¹⁰⁷Sn in the d5/2–g7/2–s1/2–d3/2–h11/2 shell model with a surface delta force

¹⁰⁷Sn is modelled as seven neutrons outside an inert ¹⁰⁰Sn core, in the finite basis of the orbits 1d5/2, 0g7/2, 2s1/2, 1d3/2 and 0h11/2 at ε = 0, 0.2, 2.4, 2.6 and 3 MeV. They interact only through the surface delta force −4πA δ(Ω₁₂), with all radial integrals set to 1 and A = 0.15 MeV. Bound the ground-state energy E, the lowest of 215,897 levels.

After allowing for any numerical error, bounds are rounded outwards (lower ones down, upper ones up). Gaps come from the printed numbers, and each set of other percentages is rounded to sum to 100%, counting any unlisted rest.

Some diagonal elements of the interaction V, in MeV:
d5/2–d5/2, J = 0, 2, 4: −0.45, −0.10, −0.04
d5/2–g7/2, J = 1…6: 0, −0.03, 0, −0.08, 0, −0.21
d5/2–s1/2, J = 2, 3: −0.18, 0
g7/2–g7/2, J = 0, 2, 4, 6: −0.60, −0.14, −0.07, −0.03
g7/2–s1/2, J = 3, 4: 0, −0.13
s1/2–s1/2, J = 0: −0.15
Between J = 0 pairs in d5/2, g7/2, s1/2, d3/2, h11/2, V ≈ [−0.45, −0.52, −0.26, −0.37, −0.64; −0.52, −0.60, −0.30, −0.42, −0.73; −0.26, −0.30, −0.15, −0.21, −0.37; −0.37, −0.42, −0.21, −0.30, −0.52; −0.64, −0.73, −0.37, −0.52, −0.90].

Average over all determinants of (d5/2)⁶ (g7/2)¹. Pair counts times means of the unrounded V are 15·(−0.090) for d5/2–d5/2 and 6·(−0.075) for d5/2–g7/2. With Σε = 0.2, this centroid, which E can't exceed, is about −1.60.

H is the sum over 21 pairs of V + (ε₁ + ε₂)/6, whose lowest eigenvalues are at least −1.938 (J = 0⁺), −0.802 (J = 2⁺), −0.399 (J = 4⁺) and −0.223 (J = 6⁺). So E ≥ 21·(−1.938) ≥ −40.70. By Sasaki's bound one pair state holds at most (7 − 1)/2 = 3 pairs, so filling the multiplets gives E ≥ 3·(−1.938) + 15·(−0.802) + 3·(−0.399) ≥ −19.05.

Minimizing ⟨H⟩ over two-body density matrices that obey necessary conditions gives a lower bound. Coupled to good angular momentum, the matrix has 160 entries. D, Q and G require ⟨O†O⟩ ≥ 0 for O = aa, a†a† and a†a, and T1 and T2 require ⟨O†O + OO†⟩ ≥ 0 for a†a†a† and a†a†a, in blocks labelled by the rank and parity of O. Where a row's optimum clearly violates a block not yet imposed, one is named.
conditions | blocks, largest size | E ≥ | gap | violated eigenvalue | time
D | 17, 9 | −40.68 | 2732% | G(1⁺): −1.6 | 60 ms
DQ | 34, 9 | −40.68 | 2732% | G(1⁺): −1.6 | 0.1 s
DG | 37, 14 | −3.75 | 56% | Q(0⁺): −0.026 | 0.2 s
DQG | 54, 14 | −3.75 | 56% | T2(5/2⁺): −0.095 | 0.2 s
+T1 | 81, 37 | −3.75 | 56% | T2(5/2⁺): −0.053 | 1 s
+T2 | 112, 118 | −3.68 | 51% | – | 14 s
From above, Hartree–Fock (0.7 s) gives −1.63 and diagonalization in the better parity sector (108,297 states, 11 s) gives −2.98. So −3.68 ≤ E ≤ −2.98 MeV, with the lower bound from the +T2 row, whose own certificate isn't printed. Gaps to that upper bound are shares of 1.38 MeV, the trial state's gain below the centroid.

In the trial state, the DQG certificate's squares make up its gap of 0.77 MeV (G 92%, D 7%, Q 1%). Of its 20 G blocks, these matter most. Listed, from unrounded values, are the lowest eigenvalue at the DQ optimum, the MeV lost if the block is dropped, its squares' value in the trial state, and the main transitions in its leading square.
block | eigenvalue | loss | value | transitions
(1⁺) | −1.62 | 2.5 | 0.25 | 93% h11/2→h11/2
(3⁺) | −1.62 | 0.70 | 0.19 | 75% h11/2→h11/2, 7% d5/2→d5/2, 5% s1/2→g7/2
(5⁺) | −1.62 | 0.22 | 0.10 | 88% h11/2→h11/2, 4% d5/2→d5/2
(3⁻) | −1.05 | 0.045 | 0.03 | 71% h11/2→d5/2, 26% h11/2→g7/2
(2⁻) | −1.02 | 0.023 | 0.005 | 96% h11/2→g7/2
(2⁺) | −1.57 | 0.023 | 0.07 | 28% d3/2→g7/2, 17% d3/2→d5/2, 14% g7/2→d5/2
(4⁺) | −1.57 | 0.013 | 0.05 | 41% d3/2→d5/2, 22% s1/2→g7/2, 21% g7/2→d5/2
(4⁻) | −1.05 | 0.0073 | 0.005 | 38% h11/2→d3/2, 27% d3/2→h11/2, 17% h11/2→d5/2

The orbits' occupations (uncertified), and the number of pairs in the fullest J = 0 state, with I the total spin:
optimum | d5/2 | g7/2 | s1/2 | d3/2 | h11/2 | pairs | ⟨I²⟩
DQ | 1.94 | 2.42 | 0.32 | 0.62 | 1.69 | 21.00 | −590.9
DQG | 3.62 | 3.08 | 0.05 | 0.08 | 0.18 | 2.25 | 0.005
+T1 | 3.62 | 3.08 | 0.05 | 0.08 | 0.18 | 2.25 | 0.0
+T2 | 3.51 | 3.20 | 0.04 | 0.07 | 0.17 | 2.28 | 0.2
Hartree–Fock | 5.55 | 1.45 | <0.001 | <0.001 | 0 | 0.86 | 30.3
diagonalization | 3.52 | 3.25 | 0.04 | 0.06 | 0.13 | 1.77 | 8.8
The +T2 optimum is still no state, as an odd number of nucleons has ⟨I²⟩ ≥ 3/4.

The lowest level of each of these spins, with the same H, has these two lower bounds and upper bound:
I | DQG | +T2 | E ≤
1/2 | −3.74 | −3.68 | −2.14
3/2 | −3.73 | −3.65 | −2.20
5/2 | −3.69 | −3.59 | −2.98
7/2 | −3.64 | −3.50 | −2.97
9/2 | −3.58 | −3.39 | −2.13
11/2 | −3.50 | −3.24 | −2.12
13/2 | −3.41 | −3.06 | −2.05
These figures can't order I = 1/2, 3/2, 7/2, 9/2, 11/2 or 13/2 against I = 5/2.